Temple's bound by hand for the lowest S level of charges −2, −3, +6 with masses 4, 1, 20

Particles 1, 2 and 3 have charges −2, −3, +6 and masses 4, 1, 20, and move in continuous space. With ħ = 1,
H = p₁²/8 + p₂²/2 + p₃²/40 − 12/r₁ − 18/r₂ + 6/r₁₂,
where r₁ and r₂ are measured from particle 3 and p₃ = −p₁ − p₂.
The S sector has L = 0 and even parity. Its continuum starts at E∞ = −240, the 1s energy of the pair (1, 3), whose reduced mass is 10/3. Enclose its lowest level E₁ with a single exponential, relative to the binding energy B = E∞ − E₁.

Bounds are rounded outwards (lower ones down, upper ones up). Gaps and the final percentages come from the printed numbers.

Removing the recoil. Particle 3's kinetic energy and a share of particle 1's attraction form a hydrogenic problem, so p₃²/40 − 2/r₁ ≥ −20 × 2²/2. That leaves an atom with a fixed centre:
H ≥ H′ = p₁²/8 + p₂²/2 − 10/r₁ − 18/r₂ + 6/r₁₂ − 40

The next level. Removing the positive term 6/r₁₂ lowers the first levels to −402 (1s1s), −280.5 (1s2s) and −258 (1s3s). On 1s1s and 1s2s, r₁₂ has the matrix D ≈ [0.09313, −0.02918; −0.02918, 0.3360], and by Cauchy–Schwarz 1/r₁₂ is at least the operator that is D⁻¹ on them and 0 elsewhere (Bazley's projection). Adding 6D⁻¹ to their energies gives [−335.77, 5.75; 5.75, −262.14], with eigenvalues −336.22 and −261.69. 1s3s and the higher states stay put, so, rounding down, E₂ ≥ −261.7. With no level in between, (H − E₁)(H + 261.7) ≥ 0, which is Temple's E₁ ≥ ⟨H⟩ − σ²/(−261.7 − ⟨H⟩) for a state with ⟨H⟩ < −261.7 and variance σ².

An uncorrelated function. Take φ = exp(−39.5r₁ − 14r₂), with θᵢ the angle at particle i:
Hφ/φ = −336.9375 − 0.15/r₁ − 3.3/r₂ + 6/r₁₂ − 27.65 cos θ₃.
Here ⟨1/r₁⟩ = 39.5, ⟨1/r₂⟩ = 14, ⟨1/r₁₂⟩ ≈ 12.3335 and ⟨cos θ₃⟩ = 0, so ⟨H⟩ ≈ −336.9375 − 5.9250 − 46.2000 + 74.0010 = −315.0615, which rounds up to −315.06. Also ⟨1/r₁₂²⟩ ≈ 271.511, ⟨1/r₁²⟩ = 3120.5, ⟨1/(r₁r₁₂)⟩ ≈ 515.132, ⟨1/r₂²⟩ = 392, ⟨1/(r₂r₁₂)⟩ ≈ 251.552, ⟨cos² θ₃⟩ = 1/3 and ⟨cos θ₃/r₁₂⟩ ≈ 1.99705. The covariances of 1/r₁, 1/r₂, 1/r₁₂ and cos θ₃ are
[1560, 0, 27.96, 0; 0, 196.0, 78.88, 0; 27.96, 78.88, 119.4, 1.997; 0, 0, 1.997, 0.3333].
Weighted by the coefficients in Hφ/φ, the diagonal gives 35.1 + 2134.4 + 4298.4 + 254.8 and the cross terms −3836.6, so σ² ≈ 2886. Subtracting 2886/53.36 gives −369.2 ≤ E₁ ≤ −315.06.

A correlated function. Take φ = exp(−40r₁ − 16r₂ + 2.55r₁₂):
Hφ/φ ≈ −378.4641 − 1.2/r₂ + 2.8125/r₁₂ + 25.5 cos θ₁ + 40.8 cos θ₂ − 32 cos θ₃.
Here ⟨1/r₂⟩ ≈ 13.73536, ⟨1/r₁₂⟩ ≈ 11.65953, ⟨cos θ₁⟩ ≈ 0.3552382, ⟨cos θ₂⟩ ≈ 0.8880956 and ⟨cos θ₃⟩ ≈ −0.05661609, so ⟨H⟩ ≈ −378.4641 − 16.4824 + 32.7924 + 9.0586 + 36.2343 + 1.8117 = −315.0495, which rounds up to −315.04. The covariances of 1/r₂, 1/r₁₂, cos θ₁, cos θ₂ and cos θ₃ are
[196.7, 74.54, 1.863, −1.585, 0.1010; 74.54, 102.7, −0.4158, −1.040, 1.863; 1.863, −0.4158, 0.2925, −0.02599, −0.2625; −1.585, −1.040, −0.02599, 0.05181, −0.03962; 0.1010, 1.863, −0.2625, −0.03962, 0.3287].
Weighted by the coefficients in Hφ/φ, the diagonal gives 283.2 + 812.4 + 190.2 + 86.2 + 336.6 and the cross terms −610.1, so σ² ≈ 1099. Subtracting 1099/53.34 gives −335.65 ≤ E₁ ≤ −315.04.

For scale, a separate calculation with 126 Hylleraas terms gives −316.7897 ≤ E₁ ≤ −316.7867, whose upper end gives B ≈ 76.8. These are several choices of exp(−αr₁ − βr₂ + γr₁₂), some tuned on a coarse grid:
choice | α, β, γ | E₁ ≤ | σ² | E₁ ≥ | gap/B
hydrogenic | 40, 120/7, 0 | −307.16 | 5140 | −421 | 1.5
tuned for ⟨H⟩ at γ = 0 | 39, 13, 0 | −315.65 | 3010 | −371.5 | 0.73
tuned for Temple at γ = 0 | 39.5, 14, 0 | −315.06 | 2886 | −369.2 | 0.70
tuned for ⟨H⟩ | 39, 13.5, 0.75 | −315.87 | 2178.4 | −356.09 | 0.52
tuned for Temple | 40, 16, 2.55 | −315.04 | 1099 | −335.65 | 0.27
exact cusps | 40, 120/7, 4.8 | −312.45 | 2219.5 | −356.19 | 0.57

One more term, ψ = (1 + t f) exp(−40r₁ − 16r₂ + 2.55r₁₂), with t chosen for the lower bound:
f | t | E₁ ≤ | σ² | E₁ ≥ | gap/B
r₁₂² | −4.5 | −314.09 | 971 | −332.63 | 0.24
r₁r₂ cos θ₃ | 20 | −316.17 | 532 | −325.94 | 0.13
(r₁ − r₂)² | 2.4 | −315.30 | 1036.5 | −334.64 | 0.25
r₂² | 11 | −314.22 | 985 | −332.98 | 0.24
The table leaves out f = r₁₂, r₁r₂, r₁, r₂ and (r₁₂ − r₂), each of which removes under 3% of the lower bound's error. For f = r₁r₂ cos θ₃, in Lehmann's form, E₁ ≥ −261.7 + ‖(H + 261.7)ψ‖²/⟨ψ|H + 261.7|ψ⟩ ≈ −261.7 − (3945 − 44.82t + 1.049t²)/(53.35 + 0.09038t − 0.002911t²), which at t = 20 is at least −325.94.

Measured from −316.7867, that function's upper bound is 0.80% of B higher and its lower bound 12% lower, against 110% without repulsion. Bazley's small matrix itself gives E₁ ≥ −336.3, which is 25% lower.